Ground-state bootstrap of an anharmonic well in a magnetic field

A spinless particle of unit mass and charge moves in ℝ², with ħ = 1, in a uniform field B = 4 across the plane. H = ½(p − A)² + V, with A = ½B(−y, x) and
  V = −(x² + y²) + (x² + y²)² + 2x²y² + 0.5(x² + y²)³.
Bound the ground energy E₀ on both sides.

Bounds, including those on V and trial energies, are rounded outwards (lower ones down, upper ones up). Widths and growth factors come from the printed numbers.

Expanded,
  H = 0.5p_x² + 0.5p_y² − 2xp_y + 2yp_x + 0.5x⁶ + 1.5x⁴y² + 1.5x²y⁴ + 0.5y⁶ + x⁴ + 4x²y² + y⁴ + x² + y².
Means are averaged over the symmetries (x, y) → (−x, −y); y → −y with complex conjugation; (x, y) → (y, −x). The equations of motion are
  i[H, x] = p_x + 2y
  i[H, y] = p_y − 2x
  i[H, p_x] = 2p_y − 3x⁵ − 6x³y² − 3xy⁴ − 4x³ − 8xy² − 2x
  i[H, p_y] = −2p_x − 3x⁴y − 6x²y³ − 3y⁵ − 8x²y − 4y³ − 2y
and stationarity gives
  O = xp_x: ⟨p_x²⟩ + 2⟨xp_y⟩ + 2⟨yp_x⟩ − 3⟨x⁶⟩ − 6⟨x⁴y²⟩ − 3⟨x²y⁴⟩ − 4⟨x⁴⟩ − 8⟨x²y²⟩ − 2⟨x²⟩ = 0
  O = yp_y: ⟨p_y²⟩ − 2⟨xp_y⟩ − 2⟨yp_x⟩ − 3⟨x⁴y²⟩ − 6⟨x²y⁴⟩ − 3⟨y⁶⟩ − 8⟨x²y²⟩ − 4⟨y⁴⟩ − 2⟨y²⟩ = 0
No operator lowers the ground energy, so ⟨O†[H, O]⟩ ≥ 0:
  O = x − iy: −⟨xp_y⟩ + ⟨yp_x⟩ + 2⟨x²⟩ + 2⟨y²⟩ + 1 ≥ 0
  O = p_x + ip_y: −2⟨p_x²⟩ − 2⟨p_y²⟩ + 3⟨x⁵p_y⟩ − 3⟨x⁴yp_x⟩ + 6⟨x³y²p_y⟩ − 6⟨x²y³p_x⟩ + 3⟨xy⁴p_y⟩ − 3⟨y⁵p_x⟩ + 4⟨x³p_y⟩ − 8⟨x²yp_x⟩ + 8⟨xy²p_y⟩ − 4⟨y³p_x⟩ + 2⟨xp_y⟩ − 2⟨yp_x⟩ + 9⟨x⁴⟩ + 18⟨x²y²⟩ + 9⟨y⁴⟩ + 10⟨x²⟩ + 10⟨y²⟩ + 2 ≥ 0
  O = p_x − ip_y: 2⟨p_x²⟩ + 2⟨p_y²⟩ − 3⟨x⁵p_y⟩ + 3⟨x⁴yp_x⟩ − 6⟨x³y²p_y⟩ + 6⟨x²y³p_x⟩ − 3⟨xy⁴p_y⟩ + 3⟨y⁵p_x⟩ − 4⟨x³p_y⟩ + 8⟨x²yp_x⟩ − 8⟨xy²p_y⟩ + 4⟨y³p_x⟩ − 2⟨xp_y⟩ + 2⟨yp_x⟩ + 9⟨x⁴⟩ + 18⟨x²y²⟩ + 9⟨y⁴⟩ + 10⟨x²⟩ + 10⟨y²⟩ + 2 ≥ 0
  O = p_x − ix: −⟨p_x²⟩ + 2⟨xp_y⟩ − 2⟨yp_x⟩ − 3⟨x⁶⟩ − 6⟨x⁴y²⟩ − 3⟨x²y⁴⟩ + 3.5⟨x⁴⟩ + ⟨x²y²⟩ + 1.5⟨y⁴⟩ + 4⟨x²⟩ + 4⟨y²⟩ + 1.5 ≥ 0
  O = p_y − iy: −⟨p_y²⟩ + 2⟨xp_y⟩ − 2⟨yp_x⟩ − 3⟨x⁴y²⟩ − 6⟨x²y⁴⟩ − 3⟨y⁶⟩ + 1.5⟨x⁴⟩ + ⟨x²y²⟩ + 3.5⟨y⁴⟩ + 4⟨x²⟩ + 4⟨y²⟩ + 1.5 ≥ 0
Products of x and p are Weyl-ordered.

The lowest Landau level and V ≥ −0.209, which a sum of squares proves, give E₀ ≥ 1.791. With mixed moments, H equals 1.84 + Σ v†Gv, where the positive pivots of G's Gaussian elimination show that it is a sum of squares:
  v = (y², x², 1), G = [2.066, 1.399, −0.9505; 1.399, 0.954, −0.646; −0.9505, −0.646, 0.46], pivots ≈ 2.1, 0.0067, 0.022
    v†Gv = 0.954x⁴ + 2.798x²y² + 2.066y⁴ − 1.292x² − 1.901y² + 0.46
  v = (p_y, ip_x, iy³, xy², x³, iy, x), G = [0.5, −0.392, 0.067, 0, 0, −1.19, −1; −0.392, 0.5, 0, 0.5, 0.196, 1, 1.11; 0.067, 0, 0.5, 0.136, 0.053, −0.533, −0.045; 0, 0.5, 0.136, 1.5, 0.75, 0.168, 0.601; 0, 0.196, 0.053, 0.75, 0.5, 0.066, 0.023; −1.19, 1, −0.533, 0.168, 0.066, 3.2, 2.49; −1, 1.11, −0.045, 0.601, 0.023, 2.49, 2.88], pivots ≈ 0.50, 0.19, 0.48, 0.20, 0.013, 0.020, 0.0096
    v†Gv = 0.5p_x² + 0.5p_y² − 2xp_y + 2yp_x + 0.5x⁶ + 1.5x⁴y² + 1.5x²y⁴ + 0.5y⁶ + 0.046x⁴ + 1.202x²y² − 1.066y⁴ + 2.292x² + 2.901y² − 2.3
So E₀ ≥ 1.84.

By themselves, squares O†O with O above weight 3 add nothing, since their leading terms can't cancel. They count in the rows that impose both ⟨O†O⟩ ≥ 0 and ⟨O†[H, O]⟩ ≥ 0. The weights are 1 for x and y and 3 for each momentum. The table has the least and greatest ⟨H⟩ that the constraints allow, for all O up to a weight, from exactly checked semidefinite duals. The width between them is relative to E₀ − min V ≈ 2.39.

constraints | free moments | lower | upper | width | seconds
squares only | 9 | 2.08 | none | — | 0.01
both, weight 3 | 11 | 2.08 | 2.61 | 0.22 | 0.04
both, weight 4 | 18 | 2.1752 | 2.194 | 0.0079 | 0.08
both, weight 5 | 28 | 2.18024 | 2.18100 | 3.2×10⁻⁴ | 0.2
both, weight 6 | 37 | 2.1804723 | 2.1804799 | 3.2×10⁻⁶ | 0.5
both, weight 7 | 52 | 2.18047510 | 2.18047511 | 4.2×10⁻⁹ | 2

A trial state with 46 oscillator states a mode gives E₀ ≤ 2.18047511. With constraints left out at weight 4, each bound's distance from the opposite end of the best interval, [2.18047510, 2.18047511], grows by the factor in brackets:

restriction | lower | upper
momenta appear in no product | 2.142 (×7.3) | 2.52 (×25)
no O above weight 3 mixes variables | 2.159 (×4.1) | 2.40 (×16)
⟨O†[H, O]⟩ ≥ 0 only to weight 3, stationarity kept | 2.160 (×3.9) | 2.195 (×1.1)
⟨O†O⟩ only to weight 3 | 2.08 (×19) | 2.61 (×32)

With ⟨H⟩ at most the trial state's energy, the constraints bound other means, beside uncertified values.

mean of | certified at weight 4 | an optimum with squares only
L = xp_y − yp_x | [−0.003, 0.016] | 0.25
x² + y² | [0.3665, 0.3753] | 0.48
(x² + y²)² | [0.253, 0.265] | 0.24

The trial states (x + iy)ᵐ exp(−(x² + y²)/4v) have energies
  m = 0: 0.25/v + 2v + 10v² + 24v³ ≤ 2.213 at v = 0.18
  m = 1: 0.5/v − 2 + 4v + 30v² + 96v³ ≤ 2.927 at v = 0.16
At B = 0, weight 4 and a trial state put the ground energy in [1.3449, 1.3517], so the diamagnetic shift is in [0.82877, 0.83558]. In other fields, at weight 4:

B | E₀ | ⟨xp_y − yp_x⟩
2 | [1.568, 1.584] | [−0.006, 0.007]
6 | [3.008, 3.037] | [−0.01, 0.15]
8 | [3.943, 3.979] | [−0.01, 0.42]